Cutting planes from counting electrons and coupling spins: 9 electrons in 8 orbitals of MnH₄

MnH₄, tetrahedral at the metal. Bond lengths in Å: Mn–H2, Mn–H3, Mn–H4, Mn–H5 1.67. We keep 9 electrons in 8 localized ROHF/def2-SVP orbitals of the doublet, and freeze the other 20. Filled in the mean field: 1 = d(Mn), 2 = σ(Mn–H2), 3 = σ(Mn–H3), 4 = σ(Mn–H5). Half filled: 5 = d′(Mn). Empty: 6 = σ*(H2–Mn–H4), 7 = σ*(H3–Mn–H5), 8 = σ*′(H3–Mn–H5).

H = Σ h_pq E_pq + ½ Σ (pq|rs)(E_pq E_rs − δ_qr E_ps), where E_pq = a_p†a_q + b_p†b_q, and a and b annihilate up and down electrons. Our bounds are for this finite model, defined by these rounded integrals, with h_pq = h_qp, (pq|rs) = (qp|rs) = (rs|pq) and all others zero. Repulsion integrals under 12 were replaced by their mean field. All energies are in millihartree.
h11 = −4880, h22 = −3368, h33 = −3362, h44 = −3362, h55 = −4898, h66 = −4273, h77 = −4294, h88 = −3087, h12 = 1, h13 = 1, h14 = 1, h23 = 153, h24 = 153, h26 = 629, h28 = −353, h34 = −27, h36 = 13, h37 = 630, h38 = 409, h46 = 13, h47 = −630, h48 = 409, h68 = −19
(11|11) = 888, (11|22) = 424, (11|33) = 424, (11|44) = 424, (11|55) = 817, (11|66) = 717, (11|77) = 717, (11|88) = 463, (22|22) = 535, (22|33) = 269, (22|44) = 269, (22|55) = 428, (22|66) = 421, (22|77) = 375, (22|88) = 302, (33|33) = 535, (33|44) = 266, (33|55) = 428, (33|66) = 375, (33|77) = 421, (33|88) = 375, (44|44) = 535, (44|55) = 428, (44|66) = 375, (44|77) = 421, (44|88) = 375, (55|55) = 908, (55|66) = 709, (55|77) = 709, (55|88) = 478, (66|66) = 662, (66|77) = 603, (66|88) = 414, (77|77) = 662, (77|88) = 444, (88|88) = 387
(15|15) = 41, (16|16) = 19, (17|17) = 19, (18|18) = 14, (26|26) = 70, (28|28) = 16, (37|37) = 70, (38|38) = 76, (47|47) = 70, (48|48) = 76, (56|56) = 28, (57|57) = 28, (67|67) = 20, (78|78) = 39
(11|23) = −41, (11|24) = −41, (11|26) = −147, (11|28) = 70, (11|37) = −147, (11|38) = −96, (11|47) = 147, (11|48) = −96, (22|26) = 23, (22|28) = 18, (22|37) = −54, (22|38) = −45, (22|47) = 54, (22|48) = −45, (33|24) = −16, (33|26) = −54, (33|28) = 29, (33|37) = 23, (33|38) = 66, (33|47) = 54, (33|48) = −45, (33|78) = 56, (44|23) = −16, (44|26) = −54, (44|28) = 29, (44|37) = −54, (44|38) = −45, (44|47) = −23, (44|48) = 66, (44|78) = −56, (55|23) = −45, (55|24) = −45, (55|26) = −143, (55|28) = 79, (55|37) = −143, (55|38) = −105, (55|47) = 143, (55|48) = −105, (66|23) = −33, (66|24) = −33, (66|26) = −116, (66|28) = 59, (66|37) = −116, (66|38) = −81, (66|47) = 116, (66|48) = −81, (77|23) = −33, (77|24) = −33, (77|26) = −116, (77|28) = 59, (77|37) = −116, (77|38) = −63, (77|47) = 116, (77|48) = −63, (88|23) = −17, (88|24) = −17, (88|26) = −60, (88|28) = 33, (88|37) = −32, (88|47) = 32
(15|67) = 14, (23|26) = 13, (23|37) = 13, (24|26) = 13, (24|47) = −13, (26|28) = −19, (26|37) = 32, (26|38) = 20, (26|47) = −32, (26|48) = 20, (28|37) = −16, (28|47) = 16, (37|38) = 62, (37|47) = −33, (37|48) = 18, (37|78) = 12, (38|47) = −18, (38|78) = 26, (47|48) = −62, (47|78) = 12, (48|78) = −26

How far can a lower bound on the energy E of the lowest doublet be raised by linear inequalities that can be derived by hand, with no new matrix conditions? The variational 2-RDM (two-electron reduced density matrix) lower bound, or bootstrap, is a semidefinite program. Its unknowns are the one- and two-body moments (expectation values), and it minimizes ⟨H⟩ under conditions that the true state meets. The moments that it finds, the minimizer, need not be those of any state. They can be taken real, and averaged over spin rotations. For an open shell, averaging over rotations makes the program smaller but the bound weaker. We start with the sum rules ⟨N⟩ = 9, ⟨E_pq N⟩ = 9⟨E_pq⟩ and ⟨S²⟩ = ¾, and with ⟨O†O⟩ ≥ 0 for every O that removes two electrons (the P condition), adds two (Q) or moves one (G). At each step we try several further conditions, and keep the cheapest that gains at least nine tenths as much as the best.

For orbital 1, say, α1 = a1†a1, β1 = b1†b1, α1′ = 1 − α1, n1 = E11, m1 = 2 − n1, S1 is its spin, and z1, s1 and d1 project on zero, single and double occupation. A configuration lists the number of electrons in each orbital. The upper bound comes from a trial state, here the lowest doublet eigenvector, at −19961.774. Its main configurations, with their weights rounded down, are 22221000 87.7%, 22201011 1.2%, 22021011 1.2%, 22201020 0.98%, 22021020 0.98%, 22211010 0.92%. Numbers are computed in floating point unless they are called proved. Proved bounds are rounded outwards. Unproved energies and gains can be off by 1 in their last digit, as we round them so that they add up. Working uses the printed numbers, an expectation value given without working uses the unrounded moments, and a 0 may be a small number rounded.

Step 1. P, Q and G give −19985.819, which leaves a gap of 24.045. We show a few of the moments, rounded, in units of 10⁻³. We mostly pick ones that differ a lot from the trial state's, or that a test below depends on.
moment | meaning | trial state | minimizer
m1 | holes in d(Mn) | 25 | 402
s5 | d′(Mn) singly occupied | 999 | 740
m1n6 | holes in d(Mn) times electrons in σ*(H2–Mn–H4) | 34 | 321
m2n6 | holes in σ(Mn–H2) times electrons in σ*(H2–Mn–H4) | 46 | 94
S1·S4 | spin correlation of d(Mn) and σ(Mn–H5) | 0 | −39
S4·S5 | spin correlation of σ(Mn–H5) and d′(Mn) | −2 | −58
E62² | a pair from σ(Mn–H2) to σ*(H2–Mn–H4) | −150 | −211
Against the trial state, the minimizer changes the terms of H that move no electrons by +31.05. Among the others, it saves most on moving a pair from σ(Mn–H2) to σ*(H2–Mn–H4) (−4.30), then a pair from d′(Mn) to σ*(H3–Mn–H5) (−4.29), then a pair from d′(Mn) to σ*(H2–Mn–H4) (−4.28).

To find the numbered tests, we scan thousands of simple inequalities at the minimizer, and pick a few that it breaks, favouring short ones with a large estimated gain. For contrast, we sometimes add one that it meets.

(1) X = α1′ + β1′ + α2′ − α6 − β6 takes integer values, so X(X − 1) ≥ 0.
⟨½X(X − 1)⟩ = ⟨α6 + β6 + α1′β1′ + α1′α2′ + β1′α2′ − α1′α6 − β1′α6 − α1′β6 − β1′β6 − α2′α6 − α2′β6 + α6β6⟩ = 86 + 86 + 26 + 9 + 24 − 79 − 81 − 81 − 79 − 28 − 19 + 73 = −63, which is impossible. The trial state gives 20. Mixing in 63/83 ≈ 76% of the trial state would repair it, so alone it can close at most that much of the gap.

(2) X = m1 + m2 − n6, or 4 less the electrons in d(Mn), σ(Mn–H2) and σ*(H2–Mn–H4), takes integer values, so X² ≥ X.
⟨X⟩ = ⟨m1 + m2 − n6⟩ = 402 + 64 − 172 = 294
⟨X²⟩ = ⟨m1 + m2 + n6 + 2 z1 + 2 z2 + 2 d6 + 2 m1m2 − 2 m1n6 − 2 m2n6⟩ = 402 + 64 + 172 + 2(26) + 2(16) + 2(73) + 2(65) − 2(321) − 2(94) = 168
⟨½X(X − 1)⟩ = ½(168) − ½(294) = −63, which is impossible. The trial state gives 5.

(3) The spin of σ(Mn–H5) can't pair fully with d(Mn) and d′(Mn) at once. They have spin j ≤ 1, and its product with a spin ½ is at least −(j + 1)/2. So S4·(S1 + S5) ≥ −s4.
⟨s4 + S1·S4 + S4·S5⟩ = 38 + (−39) + (−58) = −59, which is impossible. The trial state gives 24.2. So alone it can close at most 59/83.2 ≈ 71% of the gap.

A condition's cost is its number of Lagrange multipliers: one for an equation or inequality, and r(r + 1)/2 for each spin block with r rows, which makes 6304 for P, Q and G. Its gain is the rise in the bound when we add it and solve again.
condition | cost | gain
(1) alone | 1 | 1.249
(2) alone | 1 | 0.955
(3) alone | 1 | 0.533
(2) for every choice of orbitals | 56 | 1.314
(1) for every choice of orbitals | 168 | 1.355
(3) for every choice of orbitals | 168 | 2.254
We keep (3) for every choice of orbitals, and the gap falls to 21.791.

Step 2.
moment | meaning | trial state | minimizer
m1 | holes in d(Mn) | 25 | 333
m1n6 | holes in d(Mn) times electrons in σ*(H2–Mn–H4) | 34 | 252
S2·S5 | spin correlation of σ(Mn–H2) and d′(Mn) | −1 | −25
S5·S6 | spin correlation of d′(Mn) and σ*(H2–Mn–H4) | 1 | 22
E62² | a pair from σ(Mn–H2) to σ*(H2–Mn–H4) | −150 | −211

(4) X = α1′ + β1′ − α6 takes integer values, so X(X − 1) ≥ 0.
⟨½X(X − 1)⟩ = ⟨α6 + α1′β1′ − α1′α6 − β1′α6⟩ = 71 + 28 − 66 − 60 = −27, which is impossible. The trial state gives 19.7. So alone it can close at most 27/46.7 ≈ 58% of the gap.

(5) While σ(Mn–H2) holds one electron, the other orbitals have spin 0 or 1, to make ½ in all. Then S2·S = ½(S² + S2² − (S − S2)²) is ¾ or −¼. So S2·S ≥ −¼ s2.
⟨S2·S⟩ = ⟨¾ s2 + S1·S2 + S2·S3 + S2·S4 + S2·S5 + S2·S6 + S2·S7 + S2·S8⟩ = ¾(37) + (−12) + (−3) + (−3) + (−25) + (−12) + 4 + (−9) ≈ −32
⟨¼ s2 + S2·S⟩ = ¼(37) + (−32) = −22.75, which is impossible. The trial state gives 4.8. So alone it can close at most 22.75/27.55 ≈ 83% of the gap.

(6) The spin of d′(Mn) can couple to σ*(H2–Mn–H4) only while that holds one electron, and S5·S6 is −¾ in a singlet and ¼ in a triplet. So S5·S6 ≤ ¼ s6.
⟨¼ s6 − S5·S6⟩ = ¼(29) − 22 = −14.75, which is impossible. The trial state gives 3.5. So alone it can close at most 14.75/18.25 ≈ 81% of the gap.

condition | cost | gain
(4) alone | 1 | 0.520
(5) alone | 1 | 0.542
(6) alone | 1 | 0.079
(4), (5) and (6) | 3 | 1.086
(5) for every choice of orbitals | 8 | 2.107
(4) for every choice of orbitals | 56 | 0.543
(6) for every choice of orbitals | 56 | 0.211
(2) for every choice of orbitals | 56 | 0.518
(1) for every choice of orbitals | 168 | 0.615
We keep (5) for every choice of orbitals, and the gap falls to 19.684.

Step 3.
moment | meaning | trial state | minimizer
m1 | holes in d(Mn) | 25 | 299
s5 | d′(Mn) singly occupied | 999 | 761
m1n6 | holes in d(Mn) times electrons in σ*(H2–Mn–H4) | 34 | 209
n6n8 | electrons in σ*(H2–Mn–H4) times electrons in σ*′(H3–Mn–H5) | 5 | 88
E62² | a pair from σ(Mn–H2) to σ*(H2–Mn–H4) | −150 | −220

(7) Let T = S2 + S4 + S5, the spin of σ(Mn–H2), σ(Mn–H5) and d′(Mn), and X = s5 − s2 − s4. If just 5 is singly occupied, X = 1 and a spin is left over, so T² ≥ ¾. Otherwise X ≤ 0. So T² ≥ ¾X.
⟨T² − ¾X⟩ = ⟨(3/2) s2 + (3/2) s4 + 2 S2·S4 + 2 S2·S5 + 2 S4·S5⟩ = (3/2)(35) + (3/2)(34) + 2(−2) + 2(−15) + 2(−19) = 31.5, so it holds. The trial state gives 65.

(8) X = α1′ + β1′ + α8 − α6 − β6 takes integer values, so X(X − 1) ≥ 0.
⟨½X(X − 1)⟩ = ⟨α6 + β6 + α1′β1′ − α1′α6 − β1′α6 − α1′β6 − β1′β6 + α1′α8 + β1′α8 + α6β6 − α6α8 − β6α8⟩ = 60 + 60 + 27 − 54 − 51 − 51 − 54 + 10 + 15 + 53 − 23 − 21 = −29, which is impossible. The trial state gives 41. So alone it can close at most 29/70 ≈ 41% of the gap.

condition | cost | gain
(8) alone | 1 | 0.240
(4) for every choice of orbitals | 56 | 0.249
(7) for every choice of orbitals | 168 | 0.000
(8) for every choice of orbitals | 168 | 0.240
(1) for every choice of orbitals | 168 | 0.281
We keep (1) for every choice of orbitals, and the gap falls to 19.403.

In one more step we solve with 3 conditions, but the one that we would keep narrows the gap by under 1%. We stop without it.

Erdahl's T1 condition is ⟨O†O + OO†⟩ ≥ 0 for any sum O of products of three annihilators. The three-body terms cancel. T2 is like T1, but for products of a creator followed by two annihilators. T2′ extends T2 by letting each of its two squares add its own single annihilators, on any of the same orbitals, to O.
These three additions cost 344, and close 19% of the gap. Leaving out each addition in turn would lose 0.052, 1.773 and 0.281. For comparison, P, Q and G would leave 9.683 with all of T1 at a cost of 15792, or 2.092 with all of T2′ at a cost of 164856. On top of all of T2′, our inequalities would still gain 0.061, so it doesn't imply them all.

For the member of the multiplet with Sz = S, which S₊ annihilates, instead of the average over rotations, P, Q and G alone would cost 18200 and leave an energy gap of 14.370.

For the conditions that we kept, the Lagrange multipliers write H as a constant plus terms with nonnegative expectation values (a sum-of-squares certificate, too long to print). Rounding them and the trial state, checking in exact arithmetic and rounding the result outwards proves −19981.177 ≤ E ≤ −19961.773.
Evaluating the certificate in the trial state shows where the remaining gap is, rounded so as to add up: 3.156 in P, 3.484 in Q, 11.622 in G, 0.089 in (3) for every choice of orbitals, 0.674 in (5) for every choice of orbitals and 0.378 in (1) for every choice of orbitals.